The vertical singlet–triplet gap of 1H-1,2,3-triazole, by partitioning

1H-1,2,3-Triazole, C₂H₃N₃, is the planar ring NH–N–N–CH–CH, numbered 1 to 5 in that order. The ring atoms lie on a circle in the yz plane, with z pointing from its centre to N1 and numbers increasing from +z towards +y, and outside bonds are radial. It has N1–N2 = 1.34, N2–N3 = 1.29, N3–C4 = 1.36, C4–C5 = 1.38, C5–N1 = 1.35, N–H = 1.01 and C–H = 1.09 Å. Ĥ is the Coulomb Hamiltonian of 6 π electrons (30 more are frozen) in 5 orbitals: π₁² π₂² π₃² of Hartree–Fock (RHF) in cc-pVDZ, and the 2 virtual π combinations closest to the STO-3G space. Its rounded integrals define a finite-basis problem, not the continuum one. Energies are in mEh, with totals counted from E(RHF) = −240.786 Eh. The Fock levels are π₁ −641 (38% on N1), π₂ −422 (41% on N3), π₃ −357 (36% on C4), π₄ 228 (37% on N2) and π₅ 318 (45% on C4). Percentages are uncertified weights of orbitals on atoms and, below, of vectors in excitations i → a of the RHF determinant (only the largest are listed). The active orbitals are then relaxed to minimize the mean energy of the two states below (CASSCF), and keep their names.

Bound G = E(triplet) − E(singlet) between the lowest states of each spin in these orbitals (labels in Cs), from growing sets of perturbatively selected configurations. Bounds are rounded outwards. Widths are taken from the printed bounds; other table entries, intermediate steps and diagnostics use unrounded values.

As an exception, the bounds on G come from the printed bounds on the two energies. The Ritz bound U is rounded up.

Each set starts from the heaviest configuration in its spin's lowest state, as found by an untimed diagonalization. The kept configurations give a Ritz bound U, with residual r. Replacing Ĥ's block among the others by anything smaller gives a lower bound, as a small Schur complement. Two choices are a flat floor q, and a scaled diagonal U + κ(D − U), with D each configuration's mean energy. The best q and κ are found from that whole block, and proved by Cholesky factorizations. For small r, the scaled bound is usually about U − e₂/κ, where e₂ = Σr²/(D − U) is the second-order correction.

The singlet (50 ¹A′ states) starts from RHF's occupations. Its largest second-order terms are 10.5 (π₂² → π₄²), 9.95 (π₂ π₃ → π₄ π₅) and 9.89 (π₃² → π₄²). With a residual norm of 217.43 and q = 203, the flat bound is 102.82 − √(100.18² + 217.43²) ≈ −136.6.
kept | ms | U | ‖r‖ | q | flat bound | e₂ | κ | scaled bound | state that limits κ
1 | 5 | 2.7 | 217 | 203 | −136.6 | 59.1 | 0.37 | −111.8 | 19% π₂ → π₄
2 | 4 | −7.1 | 202 | 214 | −126.8 | 48.3 | 0.40 | −101.1 | 24% π₂ → π₄
5 | 3 | −23.4 | 164 | 253 | −101.4 | 28.7 | 0.49 | −76.6 | 30% π₂ → π₄
9 | 4 | −36.5 | 132 | 262 | −91.5 | 17.3 | 0.53 | −69.3 | 35% π₂ → π₄
15 | 6 | −48.9 | 93.2 | 289 | −76.5 | 7.35 | 0.60 | −62.0 | 35% π₂ → π₄
22 | 5 | −56.4 | 38.4 | 319 | −60.8 | 0.960 | 0.64 | −58.1 | 48% π₂ → π₄
With 15 kept, the scaled bound is 4.4 under the uncertified −57.582, and the flat one 19. Plain U − e₂ is no bound: with 1 kept it gives −56.4, above that −57.582.

The triplet (45 ³A′ states) starts from π₃ → π₄. Left outside is a state that is 70% π₂ → π₄, too low for a useful κ. With a residual norm of 169.86 and q = 166, the flat bound is 177.43 − √(11.43² + 169.86²) ≈ 7.1.
kept | ms | U | ‖r‖ | q | flat bound | e₂ | κ | scaled bound | state that limits κ
1 | 2 | 188.9 | 170 | 166 | 7.1 | – | – | – | 70% π₂ → π₄
2 | 3 | 178.8 | 179 | 199 | 8.6 | 68.0 | 0.12 | 30.3 | 74% π₃ → π₅
4 | 3 | 165.6 | 176 | 261 | 27.0 | 51.3 | 0.30 | 58.7 | 50% π₂ → π₅
9 | 4 | 145.8 | 156 | 455 | 76.3 | 29.5 | 0.56 | 95.6 | 19% π₂ π₃ → π₄²
13 | 3 | 132.9 | 125 | 473 | 84.0 | 18.0 | 0.63 | 101.5 | 30% π₂ π₃ → π₄²
22 | 5 | 121.7 | 88.0 | 506 | 98.9 | 9.10 | 0.67 | 105.7 | 29% π₂ π₃ → π₄²
With 13 kept, the scaled bound is 10 under the uncertified 111.564, and the flat one 28. Plain U − e₂ is no bound: with 4 kept it gives 114.3, above that 111.564. Ignoring the signs outside the kept 13, as Gershgorin's discs do, would cut κ from 0.63 to 0.14.

Row by row, with the better lower bound, G lies in [4.4, 300.7], [37.4, 279.9], [82.1, 242.2], [132.1, 215.1], [150.4, 194.9] and [162.1, 179.8]. The last is [4.41, 4.90] eV, with a width of 10% of the uncertified |G| = 169.1 mEh. In this space the singlet is lower, as row 1 is the first to show.